A bulk donor with Weyl spin–orbit coupling

In effective atomic units, H = ½p² + 0.4σ·p − 1/r, with Pauli matrices σ. Enclose E, the lowest level with total angular momentum J = 3/2, in the 3D continuum.

Bounds are rounded outwards (lower ones down, upper ones up), and each ε up to which W ≥ 0 is proved is rounded down. Gaps and percentages come from the printed numbers.

Without the attraction, H₀ has the lowest band ½p² − √((0.4p_x)² + (0.4p_y)² + (0.4p_z)²). Its minimum is at |p| = 0.4, where the energy is E₀ = −0.4²/2 = −0.08.

Absorbing the coupling into a matrix gauge field costs at most (0.16 + 0.16 + 0.16)/2, so the diamagnetic inequality gives E ≥ −0.5 − 0.24 = −0.74. Giving 0.275p² to the attraction puts its lowest level in this sector, n = 2, at −0.125/0.55. Then the band of H₀ − 0.275p² starts at −0.4²/0.9 = −8/45. Together, E ≥ −0.4051. From above, the trial function r e^(−λr) with nℓ = 2p has ⟨H⟩ = 0.5λ² − 0.5λ, and λ = 0.5 gives E ≤ −0.125.

To prove E ≥ ε, show that H − ε has no negative eigenvalue. For a share t of the kinetic energy, write H − ε = [t(p² + λ²)/2 − 1/r] + W. The bracket is diagonal in the Sturmians, which are Coulomb functions with the common exponent λ and ⟨1/r⟩ = 1, here times i^ℓ. Its entries are tλn − 1, with n = radial nodes + ℓ + 1, so only the first few are negative. If W ≥ 0, then W ≥ WP(PWP)⁻¹PW for any projector P (Aronszajn), and with P on a few Sturmians that leaves a finite matrix. For one function φ, with w = ⟨s, Wφ⟩ on each Sturmian s, the determinant changes sign, so that one negative eigenvalue is lifted, if ⟨φ, Wφ⟩ + Σw²/(tλn − 1) < 0. Sturmians left out of a table have w = 0.

Take t = 0.523, λ = 0.8 and ε = −0.336. Then the band of H₀ − 0.2615p² starts at −0.4²/0.954 = −80/477. That is at least ε + tλ²/2 = −0.16864, so W ≥ 0. For the single Sturmian φ with nℓ = 2p,
  Wφ = [0.7632/r + 0.016 + 0.4σ·p]φ.
The table has each operator's element between s and φ at λ = 1. By scaling, w is their sum with the weights 0.016/0.8 = 0.02 and 0.4, plus 0.7632 for s = φ.
s (nℓ) | overlap | σ·p | w | tλn − 1 | w²/(tλn − 1)
2p | 2 | 0 | 0.8032 | −0.1632 | −3.953
3p | −1 | 0 | −0.02000 | 0.2552 | 0.0016
3d | 0 | −√5 | −0.8944 | 0.2552 | 3.135
The last column and ⟨φ, Wφ⟩ = 0.8032 add up to −0.013 < 0. That lifts the bracket's only negative entry, so E ≥ −0.336.

A mixture φ = Σ c·s does better, at t = 0.49, λ = 0.8 and ε = −0.319. Then the band of H₀ − 0.245p² starts at −0.4²/1.02 = −8/51. That covers ε + tλ²/2 = −0.1622. With ⟨X⟩ for ⟨s, Xφ⟩ at λ = 0.8,
  w = ⟨s, Wφ⟩ = 0.408·n·c − 0.001⟨1⟩ + 0.4⟨σ·p⟩.
s (nℓ) | c | ⟨1⟩ | ⟨σ·p⟩ | w | tλn − 1 | w²/(tλn − 1)
2p | 15 | 37.50 | −22.36 | 3.259 | −0.216 | −49.17
3p | 0 | −14.80 | 0 | 0.01480 | 0.176 | 0.0012
3d | 10 | 37.500 | −34.955 | −1.780 | 0.176 | 18.00
4p | −2 | −10.0000 | 10.3114 | 0.8706 | 0.568 | 1.334
4d | 0 | −12.97 | 0 | 0.01297 | 0.568 | 3.0e-4
5p | 0 | 5.303 | 0 | −0.005303 | 0.96 | 2.9e-5
5d | −1 | −6.2500 | 6.4807 | 0.5585 | 0.96 | 0.3249
6p | 0 | 0 | −1.732 | −0.6928 | 1.352 | 0.3550
6d | 0 | 3.062 | 0 | −0.003062 | 1.352 | 6.9e-6
Here Σ cw = 28.79 and the last column sums to −29.15. Their total is negative, so E ≥ −0.319.

Now P takes all Sturmians with n ≤ N. The upper bound is Rayleigh–Ritz's in the same shells, with its own λ, and both are checked in interval arithmetic.
N | functions | λ | t | lower | upper | gap/binding | seconds, given λ
2 | 1 | 0.8 | 0.523 | −0.336 | −0.12 | 0.91 | 0.009
3 | 3 | 0.8 | 0.5 | −0.3217 | −0.3129 | 0.037 | 0.007
4 | 5 | 0.8 | 0.497 | −0.31863 | −0.3170 | 0.0068 | 0.009
6 | 9 | 0.8 | 0.497 | −0.3182292 | −0.318206 | 9.7e-5 | 0.009
8 | 13 | 0.8 | 0.497 | −0.31822434 | −0.31822409 | 1.0e-6 | 0.01
The binding energy obeys 0.23822409 ≤ E₀ − E ≤ 0.23822434, and relative gaps use its lower end. The earlier lower bounds fall short of the best upper one by 177% (diamagnetic inequality), 36% (shared kinetic energy), 7.5% (one-function projection) and 0.33% (mixture).

Perturbation theory from −1/8 adds −0.4 (ℓ = 2) at second order. Its total, −0.525, is below the best lower bound by 87% of the binding energy.

At N = 6 and λ = 0.8, a small t leaves more Sturmians with tλn < 1, and a large t makes W ≥ 0 fail sooner:
t | 1/(tλ) | W ≥ 0 is proved up to ε = | lower
0.05 | 25.0 | −0.1003 | none found
0.1 | 12.5 | −0.1209 | none found
0.3 | 4.17 | −0.2103 | −0.318286
0.497 | 2.52 | −0.3181 | −0.3182292
0.74 | 1.69 | −0.5445 | −0.545

The best Ritz function's moments (uncertified), with the first trial's in brackets, are ⟨1/r⟩ ≈ 0.343 (0.250), ⟨r⟩ ≈ 3.51 (5.00) and ⟨σ·p⟩ ≈ −0.735 (0). The weights of ℓ = 1 and 2 are 0.6046 and 0.3954.

Varying a factor on the coupling:
factor | E₀ | binding at least | at most
0.3 | −0.0072 | 0.14666 | 0.14667
0.7 | −0.0392 | 0.19798 | 0.19800
1 | −0.08 | 0.23822 | 0.23823
1.4 | −0.1568 | 0.29135 | 0.29136

The sector's lowest level of H + gσ·p is concave in g, and its slope is the mean ⟨σ·p⟩. So the chords between lower bounds at ±g and E ≤ −0.31822409 enclose that mean.
g | lower at g | lower at −g | mean ≥ | ≤
0.1 | −0.39654883 | −0.24968744 | −0.784 | −0.685
0.01 | −0.32562100 | −0.31092532 | −0.7397 | −0.7298
0.001 | −0.31895963 | −0.31749005 | −0.7356 | −0.7340